The dipole moment μ_y of pyruvic acid from energy bounds alone

Pyruvic acid, C₃H₄O₃, has the SMILES CC(=O)C(=O)O, whose order numbers its heavy atoms. The conformer taken has these (x, y, z) in Å and their images under x → −x: C1 (0, 0.50, 1.42), C2 (0, −0.57, 0.35), O3 (0, −1.76, 0.57), C4 (0, −0.03, −1.10), O5 (0, 1.15, −1.36), O6 (0, −1.02, −2.01), H on C1 (0.88, 1.14, 1.31), H on C1 (0, 0.03, 2.40), H on O6 (0, −0.58, −2.88). Ĥ is the Coulomb Hamiltonian of 34 electrons (12 more are frozen) in 18 orbitals: 7a′² 8a′² 9a′² 10a′² 11a′² 12a′² 13a′² 14a′² 1a″² 15a′² 16a′² 2a″² 17a′² 18a′² 3a″² 4a″² 19a′² of Hartree–Fock (RHF) in cc-pVDZ, and the lowest of the 11 virtual combinations closest to the STO-3G space. Its rounded integrals define a finite-basis problem, not the continuum one. Energies are in mEh, with totals counted from E(RHF) = −340.558 Eh. The Fock levels are 7a′ −1487 (40% on O6), 8a′ −1419 (63% on O3), 9a′ −1387 (42% on O5), 10a′ −1037 (39% on C1), 11a′ −926 (28% on C4), 12a′ −781 (32% on O6), 13a′ −725 (49% on O5), 14a′ −708 (46% on O3), 1a″ −657 (34% on O6), 15a′ −639 (39% on O3), 16a′ −622 (38% on O6), 2a″ −602 (35% on C1), 17a′ −566 (41% on C1), 18a′ −518 (56% on O5), 3a″ −516 (48% on O3), 4a″ −499 (53% on O5), 19a′ −430 (44% on O3) and 5a″ 148 (30% on C2). Percentages are uncertified weights of orbitals on atoms and, below, of vectors in excitations i → a of the RHF determinant (only the largest are listed).

ψ is the lowest of 106 ¹A′ states (in Cs), and A is the dipole moment μ_y, Σqy over all charges q, about the centre of nuclear charge (in D). Operators are projected on these states. Enclose ⟨A⟩ in ψ from the concavity of the lowest energy of Ĥ + λA, using a sharp floor under the second level and these trial states, found anew at each λ in fixed orbitals: Ritz vectors in the Hartree–Fock determinant's Krylov spaces. Bounds are rounded outwards. Widths are taken from the printed bounds; other table entries, intermediate steps and diagnostics use unrounded values.

As exceptions, the worked example's bounds on ⟨A⟩, its δ, each λ* and ratios quoted in the text come from the printed numbers. The Ritz bound U is rounded up, and Temple's L down.

Shell by shell, RHF gives 1.695 (frozen electrons) − 2×0.143 (7a′) + 2×5.142 (8a′) − 2×2.009 (9a′) − 2×2.022 (10a′) + 2×0.216 (11a′) + 2×1.030 (12a′) − 2×2.483 (13a′) + 2×2.473 (14a′) − 2×0.069 (1a″) + 2×2.194 (15a′) + 2×0.035 (16a′) − 2×1.956 (2a″) − 2×2.183 (17a′) − 2×2.024 (18a′) + 2×2.521 (3a″) − 2×2.189 (4a″) + 2×1.294 (19a′) ≈ 1.35. A's spectrum lies between A₋ = −14.4 and A₊ = 19.4. With ψ as a trial state, the lowest ¹A′ level of Ĥ + λ(A − 1.4) obeys E₀(λ) ≤ E₀(0) + λ(⟨A⟩ − 1.4). So ⟨A⟩ is enclosed by a Ritz bound U ≥ E₀(0) and Temple's L = E − σ²/(β − E) ≤ E₀(±λ), where E and σ are a trial state's mean energy and spread. β is the second level (at λ = 0, 86% 4a″ → 5a″) rounded down, and is proved by an untimed Cholesky factorization after lifting the lowest state. λ is in mEh per D.

Krylov 4 (4 functions) has U = −17.591. At λ = 2, L = −18.0908 − 13.138²/(411 + 18.0908) ≈ −18.494, so ⟨A⟩ ≥ 1.4 + (−18.494 + 17.591)/2 ≈ 0.94. At λ = −2, L = −17.4345 − 11.162²/(405 + 17.4345) ≈ −17.730, so ⟨A⟩ ≤ 1.4 + (−17.591 + 17.730)/2 ≈ 1.47.
λ | E | σ | β | L | ⟨A⟩
−10 | −20.370 | 21.4 | 385 | −21.500 | ≤ 1.80
−5 | −17.844 | 13.5 | 399 | −18.280 | ≤ 1.54
−2 | −17.435 | 11.2 | 405 | −17.730 | ≤ 1.47
−1 | −17.470 | 11.2 | 407 | −17.764 | ≤ 1.58
−0.5 | −17.520 | 11.3 | 408 | −17.821 | ≤ 1.86
0 | −17.592 | 11.5 | 409 | −17.903 | –
0.5 | −17.684 | 11.8 | 409 | −18.013 | ≥ 0.55
1 | −17.798 | 12.2 | 410 | −18.147 | ≥ 0.84
2 | −18.091 | 13.1 | 411 | −18.494 | ≥ 0.94
5 | −19.495 | 16.7 | 413 | −20.137 | ≥ 0.89
10 | −23.612 | 22.5 | 409 | −24.780 | ≥ 0.68

Summed over excited states, the uncertified curvature −E₀″(0) is χ = 2×2.52²/427 (86% 4a″ → 5a″) + 2×1.08²/450 (66% 19a′² → 5a″²) + 2×3.64²/455 (77% 3a″ → 5a″) + … ≈ 0.0936. If the uncertainty δ = U − L(0) = 0.312 and χ stayed constant, ±λ would give a width of 2δ/λ + χλ, which is least, 0.48, at λ* = √(0.624/0.0936) ≈ 2.6. Of the actual 0.53, rounding aside, about 36% comes from the errors of L, 36% from curvature and the rest from the error of U. Upper bounds E cannot replace L: doing so at λ = ±0.1 would claim [1.2320, 1.2405], and miss the true 1.2255.

For each trial space, trying round λ in a range set by λ*, the excitation gap and A's spread, and with the width in units of 0.126, the distance from RHF's 1.351 to the uncertified true 1.225:
trial | dimension | ms each | δ | λ* | best λ tried | lower | upper | width
RHF | 1 | <0.1 | 51 | 33 | ±20 | −2.6 | 5.7 | 66
Krylov 2 | 2 | 0.2 | 9.6 | 14 | ±10 | −0.4 | 2.9 | 26
Krylov 4 | 4 | 0.3 | 0.31 | 2.6 | ±2 | 0.94 | 1.47 | 4.2
Krylov 6 | 6 | 0.4 | 0.023 | 0.70 | ±0.5 | 1.15 | 1.30 | 1.2
Krylov 8 | 8 | 0.6 | 0.00078 | 0.13 | ±0.1 | 1.213 | 1.238 | 0.20

From Krylov 4 to Krylov 8, δ shrinks 400-fold and the width 21-fold. The RHF value, 1.3515, is first excluded by Krylov 6, and Krylov 8 proves that correlation in this space lowers ⟨A⟩ by 0.113 to 0.139 D. ⟨A⟩ is positive, as Krylov 4 is the first to prove. Of the uncertified shift, −0.126, changes of occupation (chiefly 1a″ −0.004, 2a″ −0.003, 3a″ −0.016, 4a″ −0.007 and 5a″ +0.033) supply 0.007. The other −0.133 is off-diagonal, A_pq times the density matrix, with its largest terms from 3a″–5a″ (2×2.21×(−0.0301) ≈ −0.13), 4a″–5a″ (2×2.53×0.0117 ≈ 0.059) and 2a″–3a″ (2×4.15×(−0.00658) ≈ −0.055).

Varying C2–C4 (moving its two sides rigidly), with new orbitals, Krylov 8 gives:
C2–C4 | RHF value | β − U | δ | λ | lower | upper
1.30 Å | 1.31 | 367 | 0.0026 | ±0.2 | 1.186 | 1.236
1.55 Å | 1.35 | 427 | 0.00078 | ±0.1 | 1.213 | 1.238
1.80 Å | 1.34 | 468 | 0.00034 | ±0.1 | 1.136 | 1.152